Certified bond orders and spin densities of a seven-site cluster with nine bonds in the extended Hubbard model

The seven sites have one orbital each, and the nine bonds are 1–2–3–4–5–6, 2–5, 2–6, 2–7 and 4–6. The Hamiltonian is H = −t Σ hᵢⱼ + U Σ nᵢ↑nᵢ↓ + V Σ (nᵢ − 1)(nⱼ − 1), where hᵢⱼ = Σσ (c†ᵢσ cⱼσ + h.c.) hops along a bond. Here t = 1, U = 6 and V = 3 on the bonds, so energies are in units of t.

Consider the lowest state of this finite lattice model with seven electrons and total spin S = Sᶻ = 1/2, or the equal mixture if there are several. We bound its expectation values of 12 local operators X, such as h₃₄, Sᶻ₁, n₁↑n₁↓ and S₃·S₄. A bond's order is ⟨hᵢⱼ⟩/2.

Bounds are rounded outwards (lower ones down, upper ones up, after a tiny safety margin that can shift even round values). Ratios and percentages come from the printed numbers.

The one-electron levels are −3.018, −1, −0.310, 0, 0.870, 1 and 2.458, so seven free electrons leave an open shell, with one in the orbital at 0. Site by site, the frontier orbital is (0.71, 0, 0, 0, 0, 0, −0.71) at 0. A Lanczos vector of spin 1/2 over 1225 determinants shows that the lowest doublet has ⟨H⟩ ≤ −4.5828, against −3.7646 for the best determinant found, a correlation energy of 0.8182. So that doublet's ⟨X⟩ lies between the least and greatest values over all moments that obey its ceiling on ⟨H⟩, make ⟨A†B⟩ a positive semidefinite matrix, and have ⟨A†Z⟩ = 0 for Z = Σnᵢ − 7 and the total Sᶻ − 1/2 and S⁺. They are also invariant under the four permutations of the sites that preserve H. A and B run over 1, cᵢσ, nᵢ, nᵢ↑nᵢ↓, cᵢ↑cᵢ↓ and the spins Sᵢ and the families below, together with adjoints, spin-rotated images and i ↔ j.

level | added | moments | ⟨H⟩ ≥ | room under the ceiling | room/correlation energy | seconds for all X
1 | nᵢ↓cᵢ↑ on the 7 sites | 233 | −7.9205 | 3.3377 | 408% | 1.7
2 | c†c and cc on all 21 pairs (the D, Q and G conditions) | 869 | −5.0739 | 0.4911 | 60% | 43
3 | Sᶻᵢcⱼ↑ + S⁻ᵢcⱼ↓ on the 9 bonds; nᵢcⱼ↑ on the 9 bonds; c†ⱼ↓cᵢ↑cᵢ↓ on the 9 bonds | 1762 | −4.8578 | 0.2750 | 34% | 110
4 | stationarity conditions, ⟨[H, A†B]⟩ = 0, true of any eigenstate, for A and B of the form cᵢ↑ or nᵢ↓cᵢ↑ | 1794 | −4.8329 | 0.2501 | 31% | 120

Each end of each interval on ⟨X⟩ has its own verified certificate.

X | free electrons | level 1 | level 2 | level 3 | level 4 | symmetry-averaged trial state
h₁₂ | 1.246 | [−0.84, 1.42] | [0.17, 1.28] | [0.396, 1.237] | [0.453, 1.111] | 1.044
h₂₃ | 0.589 | [−1.67, 2.01] | [−0.39, 1.38] | [−0.168, 1.189] | [−0.049, 1.098] | 0.331
h₂₅ | 0.520 | [−0.94, 1.42] | [−0.10, 0.92] | [0.044, 0.808] | [0.134, 0.735] | 0.431
h₃₄ | 1.355 | [−1.79, 2.01] | [−0.10, 1.84] | [0.296, 1.784] | [0.397, 1.690] | 1.514
h₄₅ | 0.795 | [−0.97, 1.42] | [−0.05, 1.11] | [0.079, 0.964] | [0.187, 0.925] | 0.356
h₃₄ − h₂₃ | 0.766 | [−2.83, 2.83] | [−1.19, 1.91] | [−0.693, 1.733] | [−0.541, 1.576] | 1.183
Sᶻ₁ | 0.250 | [−0.26, 0.36] | [−0.13, 0.35] | [−0.027, 0.345] | [−0.013, 0.338] | 0.309
Sᶻ₂ | 0.000 | [−0.25, 0.48] | [−0.20, 0.23] | [−0.176, 0.120] | [−0.154, 0.099] | −0.097
n₁↑n₁↓ | 0.191 | [−0.01, 0.52] | [−0.01, 0.22] | [0.005, 0.173] | [0.022, 0.120] | 0.069
n₄↑n₄↓ | 0.208 | [−0.01, 0.97] | [0.00, 0.71] | [0.033, 0.568] | [0.059, 0.502] | 0.195
S₃·S₄ | −0.172 | [−0.75, 0.75] | [−0.63, 0.16] | [−0.603, 0.081] | [−0.564, 0.061] | −0.493
S₄·S₅ | −0.059 | [−0.74, 0.74] | [−0.33, 0.12] | [−0.245, 0.069] | [−0.234, 0.060] | −0.003

Level 3 proves that the interaction lowers ⟨n₁↑n₁↓⟩. No level proves that ⟨h₃₄⟩ > ⟨h₂₃⟩, that the interaction lowers ⟨S₃·S₄⟩ or that the spin density on site 2 is negative, as in the trial state. Subtracting level 4's intervals of h₃₄ and h₂₃ would give [−0.701, 1.739], 1.15 times as wide as bounding the difference itself. Stationarity narrows the intervals by 6% for Sᶻ₁ up to 42% for n₁↑n₁↓.

A worse trial state raises the ceiling. At level 3 the interval for h₂₃ then grows like this:

ceiling raised by | room | interval | width/√room
0 | 0.2750 | [−0.168, 1.189] | 2.6
0.3 | 0.5750 | [−0.433, 1.486] | 2.5
0.8 | 1.0750 | [−0.753, 1.759] | 2.4
4 | 4.2750 | [−1.821, 2.001] | 1.8

From the first row to the third, the width goes as the room to the power 0.45, near the ½ expected if the least energy at fixed ⟨X⟩ is quadratic in ⟨X⟩.